10 repelling beads joined by 9 springs into a star with arms of 2, 2 and 5 springs

Classical beads a to j move in three dimensions. Each of the springs ab, bc, cd, cf, de, fg, gh, hi, ij has the energy r²/2, and each of the 45 pairs of beads adds 1/r, r being their distance. Springs can cross. Enclose the lowest energy E₀.

Bounds are rounded outwards (lower ones down, upper ones up), the best c down, and energies in other dimensions up. Gaps come from the printed bounds.

For any w > 0, 1/r ≥ m(w) − wr²/2 with m = (3/2)w^(1/3), and equality at w = 1/r³. Giving each pair a weight w leaves Σ m(w) plus a quadratic form in the positions, with the matrix Ω = L − L(w), where L is the springs' graph Laplacian and L(w) that of the weights. So Ω ⪰ 0 proves E₀ ≥ Σ m(w).

Equal weights. The degrees are 1, 2, 3, 2, 1, 2, 2, 2, 2, 1, and det(λ − L) = λ(λ − 2)(λ² − 3λ + 1)(λ² − 5λ + 5)(λ⁴ − 8λ³ + 18λ² − 10λ + 1). Its lowest nonzero root, 0.1277, must cover the eigenvalue 10w of L(w), so w = 0.01277 and E₀ ≥ 15.77.

Paths. There are 9, 9, 9, 7, 5, 4, 2 pairs at graph distances D = 1, 2, 3, 4, 5, 6, 7. Try w = c/D³. By Cauchy–Schwarz a pair's r² is at most D times the sum of r² along a shortest path, so it loads each spring there by c/D², shared equally among such paths. The loads, divided by c, are
cf: 1 + 3/4 + 5/9 + 5/16 + 5/25 + 4/36 + 2/49 = 2.97
fg: 1 + 2/4 + 4/9 + 6/16 + 5/25 + 4/36 + 2/49 = 2.6714
bc cd: 1 + 3/4 + 4/9 + 3/16 + 2/25 + 2/36 + 1/49 = 2.5379
gh: 1 + 2/4 + 3/9 + 4/16 + 5/25 + 4/36 + 2/49 = 2.4353
hi: 1 + 2/4 + 2/9 + 2/16 + 3/25 + 4/36 + 2/49 = 2.1191
ab de: 1 + 1/4 + 2/9 + 2/16 + 1/25 + 1/36 + 1/49 = 1.6854
ij: 1 + 1/4 + 1/9 + 1/16 + 1/25 + 2/36 + 2/49 = 1.56
Loads up to 1 keep Ω ⪰ 0, so c ≈ 0.3367. The unrounded c gives m ≈ 1.0435, 0.5218, 0.3478, 0.2609, 0.2087, 0.1739, 0.1491 and E₀ ≥ 21.08. Testing Ω directly allows c = 0.4174, for 22.64.

Free weights. E is convex in the Gram matrix of the beads, so its minimum in 9 dimensions is easy to find, and its unrounded distances give the best w, here rounded down.
pairs | D | r | w | m
ab de | 1 | 1.168 | 0.626 | 1.28317
bc cd | 1 | 1.402 | 0.363 | 1.07002
cf | 1 | 1.515 | 0.287 | 0.98943
fg | 1 | 1.416 | 0.352 | 1.05910
gh | 1 | 1.357 | 0.4 | 1.10521
hi | 1 | 1.285 | 0.471 | 1.16707
ij | 1 | 1.136 | 0.682 | 1.32034
ac ce | 2 | 2.570 | 0.0589 | 0.58362
bd | 2 | 2.286 | 0.0836 | 0.65588
bf df | 2 | 2.592 | 0.0574 | 0.57862
cg | 2 | 2.931 | 0.0397 | 0.51171
fh | 2 | 2.773 | 0.0468 | 0.54055
gi | 2 | 2.642 | 0.0542 | 0.56766
hj | 2 | 2.421 | 0.0704 | 0.61937
ad be | 3 | 3.293 | 0.0279 | 0.45495
af ef | 3 | 3.674 | 0.0201 | 0.40784
bg dg | 3 | 3.913 | 0.0166 | 0.38264
ch | 3 | 4.288 | 0.0126 | 0.34905
fi | 3 | 4.058 | 0.0149 | 0.36911
gj | 3 | 3.778 | 0.0185 | 0.39672
ae | 4 | 4.147 | 0.014 | 0.36152
ag eg | 4 | 4.908 | 0.00845 | 0.30552
bh dh | 4 | 5.225 | 0.007 | 0.28694
ci | 4 | 5.573 | 0.00577 | 0.26904
fj | 4 | 5.194 | 0.00713 | 0.28871
ah eh | 5 | 6.165 | 0.00426 | 0.24316
bi di | 5 | 6.485 | 0.00366 | 0.23116
cj | 5 | 6.709 | 0.00331 | 0.22355
ai ei | 6 | 7.388 | 0.00247 | 0.20276
bj dj | 6 | 7.606 | 0.00227 | 0.19714
aj ej | 7 | 8.484 | 0.00163 | 0.17653
Ω has the diagonal 0.236, 0.813, 1.808, 0.813, 0.236, 1.137, 1.086, 0.977, 0.76, 0.211, and exact elimination finds only the positive pivots 0.236, 0.221, 0.453, 0.496, 0.001, 0.285, 0.236, 0.155, 0.01. So E₀ ≥ 23.602. Weights of 14 digits (<0.01 s) give 23.614180, and with the best of 150 descents in 3D,
23.614180 ≤ E₀ ≤ 23.614181.

Relative to the upper bound, the gap is 33% with equal weights, 11% with paths, 4.1% with the best c and under 0.0001% with free weights. The relaxed optimum spans 2 dimensions (numerically), with Σx² = 84.5, 11.2 along its principal axes. In a ground state the form ½ Σ Ω_ij x_i·x_j of the 14-digit weights can't exceed their gap, 1×10⁻⁶. Past its lowest 3, the eigenvalues of that Ω exceed 0.11, so the squared distances from a plane sum to at most 2×10⁻⁵. In 1D the best found is 26.448.